A stack of three layers of electrons

Fermions with the Coulomb interaction fill parallel planes, each with density 1/(πr_s²) and a neutralizing background in that plane, with no tunnelling. In Hartree units, we bound the ground-state energy per particle, ε, for d = 10, 20 and 40.

Layer | Height z | Charge | r_s | Flavours | Principal masses
1 | 0 | −1 | 20 | 6 | 1
2 | d | −1 | 15 | 2 | 1, 5
3 | 2d | −1 | 20 | 6 | 1

Bounds on ε are rounded outwards (lower ones down, upper ones up). Gaps and the trial's gain come from the printed numbers.

A layer with ν flavours has kinetic energy at least t = 1/(ν m r_s²), and its Fermi sea has the exchange energy −8/(3π√ν r_s), with m the masses' geometric mean and exchange reduced by the ellipse. From above, each layer is independently a sea, a polarized sea or a crystal (a polarized determinant of Gaussians on a triangular lattice). Let x be its share of the particles.

Layer | Share x | t | Exchange | Best state | Kinetic | Potential
1 | 9/34 | 0.000417 | −0.0173 | crystal | 0.00592 | −0.05065
2 | 16/34 | 0.000994 | −0.0385 | crystal | 0.00631 | −0.06753
3 | 9/34 | 0.000417 | −0.0173 | crystal | 0.00592 | −0.05065
So Σxt = 0.00069 and ε ≤ −0.0524.

From below (Onsager, Lieb–Narnhofer), smear each charge of layer i, and its background, over a ball of radius Rᵢ, and let zᵢⱼ be the layers' distances. By Newton's theorem that can only lower repulsion. The smeared energy is positive, once the self-energies 3x/(5R) are added. A sheet's potential is −2πn|z|, so unsmearing the backgrounds costs xᵢ⟨|zᵢⱼ + h − h′| − zᵢⱼ⟩/r_s,j² for each ordered pair of layers, h and h′ being heights in their balls. Within a layer that's 18xR/(35r_s²). For hollow shells 3/5 and 18/35 become 1/2 and 2/3.

d = 10 | 1 | 2 | 3
R | 14.9 | 12.9 | 14.9
R/r_s | 0.75 | 0.86 | 0.75
self-energy | 0.01066 | 0.02189 | 0.01066
own background | 0.00507 | 0.01388 | 0.00507
The overlap 1–2 (14.9 + 12.9 > 10) costs 0.00260, 2–3 (12.9 + 14.9 > 10) costs 0.00260 and 1–3 (14.9 + 14.9 > 20) costs 0.00007. So ε ≥ 0.00069 − 0.04321 − 0.02402 − 0.00527, which certifies −0.0719.

d = 20 | 1 | 2 | 3
R | 19 | 15 | 19
R/r_s | 0.95 | 1.0 | 0.95
self-energy | 0.00836 | 0.01882 | 0.00836
own background | 0.00647 | 0.01613 | 0.00647
The overlap 1–2 (19 + 15 > 20) costs 0.00043 and 2–3 (15 + 19 > 20) costs 0.00043. So ε ≥ 0.00069 − 0.03554 − 0.02907 − 0.00086, which certifies −0.0648.

d = 40 | 1 | 2 | 3
R | 21.6 | 16.2 | 21.6
R/r_s | 1.1 | 1.1 | 1.1
self-energy | 0.00735 | 0.01743 | 0.00735
own background | 0.00735 | 0.01743 | 0.00735
No two layers' balls overlap. So ε ≥ 0.00069 − 0.03213 − 0.03213, which certifies −0.0636.

ε ≥ | d = 10 | d = 20 | d = 40
equal shells | −0.0755 (R = 11.1) | −0.0679 (R = 13.4) | −0.0668 (R = 14.8)
unequal shells | −0.0752 | −0.0673 | −0.0662
unequal balls | −0.0719 | −0.0648 | −0.0636
best gap/0.0531, the trial's gain over Σxt | 37% | 23% | 21%